Order of two Bloch levels at M in a hexagonal lattice with plane group p31m

A particle in the infinite continuum has H = −∇² + V, with

V = 0.3 C₁ − 0.2 C₂ − 0.1 C₃
C₁ = cos(2x − y) + cos(x − 2y) + cos(x + y)
C₂ = sin(2x − y) − sin(x − 2y) − sin(x + y)
C₃ = sin(3x − 2y) + sin(3x − y) − sin(2x − 3y) − sin(2x + y) − sin(x − 3y) − sin(x + 2y)

The coordinates are the phases bᵢ·r of the cell's reciprocal basis, so ∇² = ∂x² + ∂x∂y + ∂y², with energies in units of ħ²b₁²/2m. Reciprocal vectors G = (h, j) have integer entries, and |G|² = h² + hj + j².

At Bloch vector k = (1/2, 0), sector A is odd under (x, y) → (−x, −x + y). Sector B is even under (−x, −x + y). Bound their lowest levels, E_A and E_B, and Δ = E_B − E_A.

Bounds are rounded outwards (lower ones down, upper ones up). Percentages, and bounds on Δ for this V, come from the printed numbers.

Term by term V ≥ −(0.3×3 + 0.2×3 + 0.1×6) = −2.1, and subdividing the cell proves V ≥ v = −1.16.

Sector A has symmetrized waves of kinetic energy 0.25, 1.75, 1.75, …, of which 18 are needed.

function | kinetic energy t | mean square
f₁ = sin(x/2) | 0.25 | 1/2
f₂ = cos(3x/2 − y) − cos(x/2 + y) | 1.75 | 1
f₃ = sin(3x/2 − y) + sin(x/2 + y) | 1.75 | 1
f₄ = cos(3x/2 − 2y) − cos(x/2 − 2y) | 3.25 | 1
f₅ = sin(3x/2 − 2y) − sin(x/2 − 2y) | 3.25 | 1
f₆ = cos(5x/2 − y) − cos(3x/2 + y) | 4.75 | 1
f₇ = sin(5x/2 − y) + sin(3x/2 + y) | 4.75 | 1
f₈ = cos(5x/2 − 2y) − cos(x/2 + 2y) | 5.25 | 1
f₉ = sin(5x/2) | 6.25 | 1/2
f₁₀ = cos(5x/2 − 3y) − cos(x/2 − 3y) | 7.75 | 1
f₁₁ = sin(5x/2 − 3y) − sin(x/2 − 3y) | 7.75 | 1
f₁₂ = cos(7x/2 − 2y) − cos(3x/2 + 2y) | 9.25 | 1
f₁₃ = sin(7x/2 − 2y) + sin(3x/2 + 2y) | 9.25 | 1
f₁₄ = cos(7x/2 − y) − cos(5x/2 + y) | 9.75 | 1
f₁₅ = cos(5x/2 − 4y) − cos(3x/2 − 4y) | 12.25 | 1
f₁₆ = cos(7x/2 − 4y) − cos(x/2 − 4y) | 14.25 | 1
f₁₇ = cos(9x/2 − 2y) − cos(5x/2 + 2y) | 15.25 | 1
f₁₈ = cos(9x/2 − 3y) − cos(3x/2 + 3y) | 15.75 | 1

C₁f₁ = −(1/2) f₃ + (1/2) f₅ + (1/2) f₇
C₂f₁ = (1/2) f₂ + (1/2) f₄ − (1/2) f₆
C₃f₁ = (1/2) f₆ + (1/2) f₈ + (1/2) f₁₀ − (1/2) f₁₂ − (1/2) f₁₄
Vf₁ = −0.1 f₂ − 0.15 f₃ − 0.1 f₄ + 0.15 f₅ + 0.05 f₆ + 0.15 f₇ − 0.05 f₈ − 0.05 f₁₀ + 0.05 f₁₂ + 0.05 f₁₄
C₁f₃ = −f₁ + (1/2) f₃ − (1/2) f₅ + f₉ + (1/2) f₁₁ + (1/2) f₁₃
C₂f₃ = (1/2) f₂ + (1/2) f₄ + (1/2) f₁₀ − (1/2) f₁₂
C₃f₃ = (1/2) f₂ + (1/2) f₄ + f₈ + (1/2) f₁₀ − (1/2) f₁₄ + (1/2) f₁₅ + (1/2) f₁₆ − (1/2) f₁₇ − (1/2) f₁₈
Vf₃ = −0.3 f₁ − 0.15 f₂ + 0.15 f₃ − 0.15 f₄ − 0.15 f₅ − 0.1 f₈ + 0.3 f₉ − 0.15 f₁₀ + 0.15 f₁₁ + 0.1 f₁₂ + 0.15 f₁₃ + 0.05 f₁₄ − 0.05 f₁₅ − 0.05 f₁₆ + 0.05 f₁₇ + 0.05 f₁₈

So f₁ has energy θ = 0.25, and squared couplings (after normalization) w₂ = 0.1²×2 = 0.02, w₃ = 0.15²×2 = 0.045, w₄ = 0.1²×2 = 0.02, w₅ = 0.15²×2 = 0.045, w₆ = 0.05²×2 = 0.005, w₇ = 0.15²×2 = 0.045, w₈ = 0.05²×2 = 0.005, w₁₀ = 0.05²×2 = 0.005, w₁₂ = 0.05²×2 = 0.005 and w₁₄ = 0.05²×2 = 0.005. Orthogonal to f₁ and f₃, H ≥ t + v ≥ 1.75 − 1.16 = 0.59. So E = 0.118 is a lower bound if the Schur complement of H − E on f₁ and f₃ is nonnegative. Each other function lowers that by at most the product of its couplings over t + v − E, which leaves 1/2 × [[a, b], [b, c]], with
a = 0.132 − 0.02/0.472 − 0.065/1.972 − 0.05/3.472 − 0.005/3.972 − 0.005/6.472 − 0.005/7.972 − 0.005/8.472 ≥ 0.039
c = 3.564 − 0.045/0.472 − 0.09/1.972 − 0.02/3.972 − 0.09/4.972 − 0.09/6.472 − 0.065/7.972 − 0.005/8.472 − 0.005/10.972 − 0.005/12.972 − 0.005/13.972 − 0.005/14.472 ≥ 3.3756
|b| = |−0.3 − 0.03/0.472 + 0.015/1.972 − 0.01/3.972 − 0.015/6.472 − 0.01/7.972 − 0.005/8.472| ≤ 0.3627
As a > 0 and ac ≥ b², E_A ≥ 0.118. From above, f₁ + u f₃ has energy (0.25 − 0.6 u + 3.8 u²)/(1 + 2 u²), and u = 0.089 gives E_A ≤ 0.224.

Sector B starts at t = 0.25, 0.75, 0.75, …, of which 19 are needed.

function | t | mean square
g₁ = cos(x/2) | 0.25 | 1/2
g₂ = cos(3x/2 − y) + cos(x/2 + y) | 1.75 | 1
g₃ = sin(3x/2 − y) − sin(x/2 + y) | 1.75 | 1
g₄ = cos(3x/2 − 2y) + cos(x/2 − 2y) | 3.25 | 1
g₅ = sin(3x/2 − 2y) + sin(x/2 − 2y) | 3.25 | 1
g₆ = cos(5x/2 − y) + cos(3x/2 + y) | 4.75 | 1
g₇ = sin(5x/2 − y) − sin(3x/2 + y) | 4.75 | 1
g₈ = sin(5x/2 − 2y) − sin(x/2 + 2y) | 5.25 | 1
g₉ = cos(5x/2) | 6.25 | 1/2
g₁₀ = sin(3x/2 − 3y) | 6.75 | 1/2
g₁₁ = cos(5x/2 − 3y) + cos(x/2 − 3y) | 7.75 | 1
g₁₂ = sin(5x/2 − 3y) + sin(x/2 − 3y) | 7.75 | 1
g₁₃ = cos(7x/2 − 2y) + cos(3x/2 + 2y) | 9.25 | 1
g₁₄ = sin(7x/2 − 2y) − sin(3x/2 + 2y) | 9.25 | 1
g₁₅ = sin(7x/2 − y) − sin(5x/2 + y) | 9.75 | 1
g₁₆ = sin(5x/2 − 4y) + sin(3x/2 − 4y) | 12.25 | 1
g₁₇ = sin(7x/2 − 4y) + sin(x/2 − 4y) | 14.25 | 1
g₁₈ = sin(9x/2 − 2y) − sin(5x/2 + 2y) | 15.25 | 1
g₁₉ = sin(9x/2 − 3y) − sin(3x/2 + 3y) | 15.75 | 1

C₁g₁ = (1/2) g₂ + (1/2) g₄ + (1/2) g₆
C₂g₁ = (1/2) g₃ − (1/2) g₅ + (1/2) g₇
C₃g₁ = (1/2) g₇ + (1/2) g₈ − g₁₀ − (1/2) g₁₂ + (1/2) g₁₄ + (1/2) g₁₅
Vg₁ = 0.15 g₂ − 0.1 g₃ + 0.15 g₄ + 0.1 g₅ + 0.15 g₆ − 0.15 g₇ − 0.05 g₈ + 0.1 g₁₀ + 0.05 g₁₂ − 0.05 g₁₄ − 0.05 g₁₅
C₁g₂ = g₁ + (1/2) g₂ + (1/2) g₄ + g₉ + (1/2) g₁₁ + (1/2) g₁₃
C₂g₂ = −(1/2) g₃ + (1/2) g₅ − (1/2) g₁₂ + (1/2) g₁₄
C₃g₂ = (1/2) g₃ − (1/2) g₅ + (1/2) g₁₂ + (1/2) g₁₅ − (1/2) g₁₆ − (1/2) g₁₇ + (1/2) g₁₈ + (1/2) g₁₉
Vg₂ = 0.3 g₁ + 0.15 g₂ + 0.05 g₃ + 0.15 g₄ − 0.05 g₅ + 0.3 g₉ + 0.15 g₁₁ + 0.05 g₁₂ + 0.15 g₁₃ − 0.1 g₁₄ − 0.05 g₁₅ + 0.05 g₁₆ + 0.05 g₁₇ − 0.05 g₁₈ − 0.05 g₁₉

Here θ = 0.25, and w₂ = 0.15²×2 = 0.045, w₃ = 0.1²×2 = 0.02, w₄ = 0.15²×2 = 0.045, w₅ = 0.1²×2 = 0.02, w₆ = 0.15²×2 = 0.045, w₇ = 0.15²×2 = 0.045, w₈ = 0.05²×2 = 0.005, w₁₀ = 0.1² = 0.01, w₁₂ = 0.05²×2 = 0.005, w₁₄ = 0.05²×2 = 0.005 and w₁₅ = 0.05²×2 = 0.005. Keeping g₁ and g₂, with E = −0.411 below 0.75 − 1.16:
a = 0.661 − 0.02/1.001 − 0.065/2.501 − 0.09/4.001 − 0.005/4.501 − 0.01/6.001 − 0.005/7.001 − 0.005/8.501 − 0.005/9.001 ≥ 0.5879
c = 4.622 − 0.005/1.001 − 0.05/2.501 − 0.09/5.501 − 0.05/7.001 − 0.065/8.501 − 0.005/9.001 − 0.005/11.501 − 0.005/13.501 − 0.005/14.501 − 0.005/15.001 ≥ 4.5638
|b| = |0.3 + 0.01/1.001 − 0.035/2.501 − 0.005/7.001 − 0.01/8.501 − 0.005/9.001| ≤ 0.2936
As a > 0 and ac ≥ b², E_B ≥ −0.411. From above, g₁ + u g₂ has energy (0.25 + 0.6 u + 3.8 u²)/(1 + 2 u²), and u = −0.089 gives E_B ≤ 0.224.

So far −0.635 ≤ Δ ≤ 0.106, which leaves the order open. Now let P project on a sector's n functions of least kinetic energy, listed above or not. Ritz's upper bound ignores the rest. Schur's lower bound keeps the couplings to them, but lowers V to −1.16 among them. Aronszajn's lowers W = V + 1.16 ≥ 0 to WP(PWP)⁻¹PW, and also bounds the second level, which Temple's inequality needs.

sector | n | Ritz (upper) | Schur | Aronszajn | Temple | (upper − best lower)/splitting | time
A | 1 | 0.25 | 0.07 | 0.09 | −0.34 | 1968% | 3 ms
A | 3 | 0.205 | 0.149 | 0.153 | 0.035 | 639% | 3 ms
A | 8 | 0.1721 | 0.1663 | 0.1665 | 0.1459 | 69% | 4 ms
A | 19 | 0.167174 | 0.167125 | 0.167126 | 0.166671 | 0.59% | 4 ms
A | 43 | 0.16712899 | 0.16712876 | 0.16712876 | 0.16712450 | 0.0028% | 7 ms
A | 95 | 0.16712878 | 0.16712877 | 0.16712877 | 0.16712877 | 0.00012% | 21 ms
B | 1 | 0.25 | −0.42 | −0.42 | no bound | 8239% | 3 ms
B | 3 | 0.25 | 0.06 | 0.08 | −1.14 | 2091% | 3 ms
B | 8 | 0.186 | 0.152 | 0.153 | −0.230 | 406% | 4 ms
B | 19 | 0.15972 | 0.15892 | 0.15893 | 0.13715 | 9.7% | 5 ms
B | 45 | 0.1589982 | 0.1589969 | 0.1589969 | 0.1589156 | 0.016% | 9 ms
B | 103 | 0.15899703 | 0.15899702 | 0.15899702 | 0.15899702 | 0.00012% | 24 ms

Hence −0.00813176 ≤ Δ ≤ −0.00813174, and B is lower. Among all the levels at this k (uncertified), E_A is band 2 and E_B is band 1.

First-order perturbation theory gives Δ = 0, missing the splitting. Second order gives 0.25 − 0.065/1.5 − 0.065/3 − 0.05/4.5 − 0.005/5 − 0.005/7.5 − 0.005/9 − 0.005/9.5 ≈ 0.1711 for A, which is provably too high, by about 49% of |Δ|. For B it gives 0.25 − 0.065/1.5 − 0.065/3 − 0.09/4.5 − 0.005/5 − 0.01/6.5 − 0.005/7.5 − 0.005/9 − 0.005/9.5 ≈ 0.1607, which is provably too high, by about 21% of |Δ|.

By Hellmann–Feynman, ⟨C⟩ is a level's slope in that term's amplitude. Every term has mean 0 in f₁ and g₁. The means in the converged states are uncertified, and the last column is proved.

term | mean in state A | in state B | Δ without the term
C₁ | −0.33 | −0.32 | [−0.0102, −0.0101]
C₂ | 0.32 | 0.35 | [−0.00120, −0.00119]
C₃ | 0.06 | 0.16 | [−0.000001, 0.000001]